Quantum bond vibrations in a C₁₂H₁₂⁻ skeleton with one six-membered ring

In a Su–Schrieffer–Heeger model without Coulomb terms, 13 π electrons in all, each of spin ½, move on 12 carbon atoms, bonded along 1–2–3–4–5–6–7–8–9–10–5, 4–11–12. The one-electron matrix h has −t on each of the 12 bonds, and each t is the coordinate of its own untruncated oscillator, with the potential (t − 1)²/κ and the quantum ω. In units of an unstrained bond's hopping, κ = 0.4 and ω = 0.1. Enclose the ground energy E, counted from the free oscillators' zero-point energy.

Bounds are rounded outwards (lower ones down, upper ones up), and both terms of a bond's energy are rounded so as to lower it. The tables' gaps come from the printed numbers.

At t = 1, det(x + h) = (x − 1)²(x + 1)²(x⁸ − 10x⁶ + 31x⁴ − 31x² + 4). The occupied Hückel levels are −2.243, −1.770, −1.298, −1.000, −1.000, −0.388, 0.388, the last singly, which give −15.010. A Lewis structure that doubles 1–2, 3–4, 5–10, 6–7, 8–9, at t = 1.4, gives E ≤ −5·2.4 = −12.

At any geometry the electrons' energy is at least −tr|X| + μ, with X = h − μ, and tr|X| ≤ tr(A + XA⁻¹X)/2 for every matrix A > 0. That is quadratic in the t's, so H lies above a set of softened harmonic oscillators. For μ = 0 and a diagonal A, each atom adds −A/2. A bond gains −ct², with c the mean of 1/A on its two atoms, and its ground energy is −c/(1 − κc) + (ω/2)(√(1 − κc) − 1).
A = 1.8, as in McClelland's bound, gives E ≥ −12·0.9 − 12(0.7143 + 0.006) = −19.4436. Better, take A = 1.4 on the two atoms with one bond, 1.8 on the eight atoms with two bonds and 2.2 on the two atoms with three bonds:
two bonds of type 1–2: c = 40/63, 1 − κc = 47/63, energy −0.8511 − 0.0069
five bonds of type 2–2: c = 5/9, 1 − κc = 7/9, energy −0.7143 − 0.006
four bonds of type 2–3: c = 50/99, 1 − κc = 79/99, energy −0.633 − 0.0054
one bond of type 3–3: c = 5/11, 1 − κc = 9/11, energy −0.5556 − 0.0048
So E ≥ −(2·1.4 + 8·1.8 + 2·2.2)/2 − 2·0.858 − 5·0.7203 − 4·0.6384 − 1·0.5604 = −19.2315.

From above, relaxing the bonds to t = 1 + κp, with p the bond order, moves the levels to −2.76, −2.22, −1.65, −1.28, −1.27, −0.52, 0.52, at an elastic cost of 1.934. From the unrounded levels, that determinant gives E ≤ −16.940, and mixing in states with one phonon and one electron–hole pair gives E ≤ −16.966 (20 ms). The tables give upper minus lower bound relative to the upper bound's gain over Hückel, here 1.956. The choice A = |X|, with μ at the Fermi level, makes the inequality exact at one geometry, but here μ lies on the half-filled level, so |X| is singular. The first two rows are worked above, and the last bound is a separate certificate with a full matrix A.
A | E ≥ | gap
a number | −19.4436 | 127%
by number of bonds | −19.2315 | 116%
optimized (9 ms) | −17.179 | 11%

The optimized A leaves frequencies of 0.44, 0.56, 0.64, 0.71, 0.74, 0.77, 0.81, 0.85, 0.85, 0.86, 0.87, 0.89 times ω. Against the determinant it loses 0.239, 37% of that in the potential's minimum and 63% in zero-point energy, while the phonon admixture gains 0.026. Uncertified:
bonds | relaxed t | mean t in the lower bound
1–2 | 1.31 | 1.31
2–3, 3–4, 5–6, 5–10 | 1.23 | 1.23
4–5 | 1.17 | 1.17
4–11 | 1.19 | 1.19
6–7, 9–10 | 1.28 | 1.27
7–8, 8–9 | 1.26 | 1.26
11–12 | 1.34 | 1.34

one change | range of relaxed t | E ≥, optimized A | E ≤ | gap
ω = 0.03 | as above | −17.063 | −16.948 | 5.9%
ω = 0.3 | as above | −17.442 | −17.011 | 22%
ω = 0.5 | as above | −17.670 | −17.049 | 30%
ω = 1 | as above | −18.178 | −17.121 | 50%
κ = 0.1 | 1.04 to 1.08 | −15.585 | −15.499 | 18%
κ = 0.2 | 1.09 to 1.17 | −16.121 | −15.988 | 14%
κ = 0.3 | 1.13 to 1.25 | −16.651 | −16.477 | 12%
κ = 1.2 | 1.51 to 2.05 | −21.394 | −20.879 | 8.8%
κ = 1.5 | 1.61 to 2.33 | −22.990 | −22.349 | 8.7%